An electron in a disc with a magnetic field: local-energy bounds

In effective atomic units, H = ½(−i∇ + A)² acts in the 2D continuum region r < 4, with ψ = 0 at r = 4. The vector potential A_φ = 0.05r describes a uniform field B = 0.1. States go as e^(imφ). Bound E, the lowest level with m = 1, from both sides. Levels are counted within that sector.

Bounds, including intermediate ones, are rounded outwards (lower ones down, upper ones up). Gaps and shortfalls come from the printed numbers.

Here ½(m/r + A_φ)² = 0.5/r² + 0.05 + 0.00125r². Since 0.05 + 0.00125r² ≥ 0.05, and the lowest level without it is at least 0.4588, E ≥ 0.5088.

Put r = 4x and write the radial function as r f(x). On 0 < x < 1,
  Hf = [−25x f″ − 75f′ + (40x + 16x³)f]/(800x).
The boundary condition is f(1) = 0. If f > 0 inside, E lies between the extremes of the local energy e = Hf/f (Barta). For e to stay finite, f needs f′(0) = 0 and f″(1) = −3f′(1).

For f = a₀ + a₁x + a₂x² + a₃x³ that means a₁ = 0, a₀ + a₁ + a₂ + a₃ = 0 and 3a₁ + 8a₂ + 15a₃ = 0, so f = 7 − 15x² + 8x³ = (1 − x)(7 + 7x − 8x²). Then e = (410 + 35x − 26x² + 14x³ − 16x⁴)/(700 + 700x − 800x²), which is least near x = 0.42 and greatest at x = 1, so 0.493 ≤ E ≤ 0.695.

Degree 4 allows:
  f = (1 − x)(5 + 5x − 7x² + x³) = 5 − 12x² + 8x³ − x⁴,
  f′ = −24x + 24x² − 4x³,
  f″ = −24 + 48x − 12x²,
  800x·Hf = 2600x − 3000x² + 200x³ + 320x⁴ − 232x⁵ + 128x⁶ − 16x⁷,
  e = (325 − 50x − 25x² + 15x³ − 14x⁴ + 2x⁵)/(500 + 500x − 700x² + 100x³).
Expand both polynomials in x^j(1 − x)^(5 − j):
j | numerator | denominator | ratio
0 | 325 | 500 | 0.650
1 | 1575 | 3000 | 0.525
2 | 3025 | 6300 | 0.480
3 | 2890 | 6000 | 0.482
4 | 1366 | 2600 | 0.525
5 | 253 | 400 | 0.633
The denominators are positive, so f has no other zero and e is a weighted mean of the ratios. Rows 2 and 0 prove 0.480 ≤ E ≤ 0.650.

Degree 5 does better:
  f = (1 − x)(15 + 15x − 13x² − 13x³ + 8x⁴) = 15 − 28x² + 21x⁴ − 8x⁵,
  f′ = −56x + 84x³ − 40x⁴,
  f″ = −56 + 252x² − 160x³,
  800x·Hf = 6200x − 13480x³ + 7000x⁴ + 392x⁵ − 320x⁶ + 336x⁷ − 128x⁸,
  e = (775 + 775x − 910x² − 35x³ + 14x⁴ − 26x⁵ + 16x⁶)/(1500 + 1500x − 1300x² − 1300x³ + 800x⁴).
Expand both polynomials in x^j(1 − x)^(6 − j):
j | numerator | denominator | ratio
0 | 775 | 1500 | 0.5167
1 | 5425 | 10500 | 0.5167
2 | 14590 | 28700 | 0.5084
3 | 19575 | 38500 | 0.5084
4 | 13824 | 26600 | 0.5197
5 | 4782 | 9000 | 0.5313
6 | 609 | 1200 | 0.5075
Rows 6 and 5, rounded outwards, prove 0.5075 ≤ E ≤ 0.5314. Subdivision sharpens that to 0.5075 ≤ E ≤ 0.5204, with e least at x = 1.

The next level in the sector is Δ ≈ 1.08 higher. Polynomials fitted to flatten e about a numerical solution's energy, checked exactly, give:
degree | lower | upper | gap/Δ | seconds
5 | 0.509 | 0.522 | 0.012 | 0.006
7 | 0.51531 | 0.51562 | 2.9e-4 | 0.008
9 | 0.5154634 | 0.5154685 | 4.7e-6 | 0.02
11 | 0.515465933 | 0.515465990 | 5.3e-8 | 0.02

At E ≈ 0.5155 the eigenfunction's series begins 1 − 1.86x² + 1.18x⁴, and f/15 begins 1 − 1.87x² + 1.4x⁴ − 0.533x⁵. The printed f of degree 5 has ⟨r⟩ ≈ 2.208, against 2.205 for the eigenfunction (both uncertified). Its bounds are 0.012 Δ apart, while its mean energy is only 5.5e-6 Δ above E (from unrounded values). The comparison bound falls short of the best upper bound by 0.0062 Δ (potential's minimum).

Local-energy bounds on the same level as the outer wall moves:
outer wall's r | lower | upper
2.8 | 0.9896 | 0.9897
3.6 | 0.6218 | 0.6219
4 | 0.5154 | 0.5155
5.2 | 0.3326 | 0.3327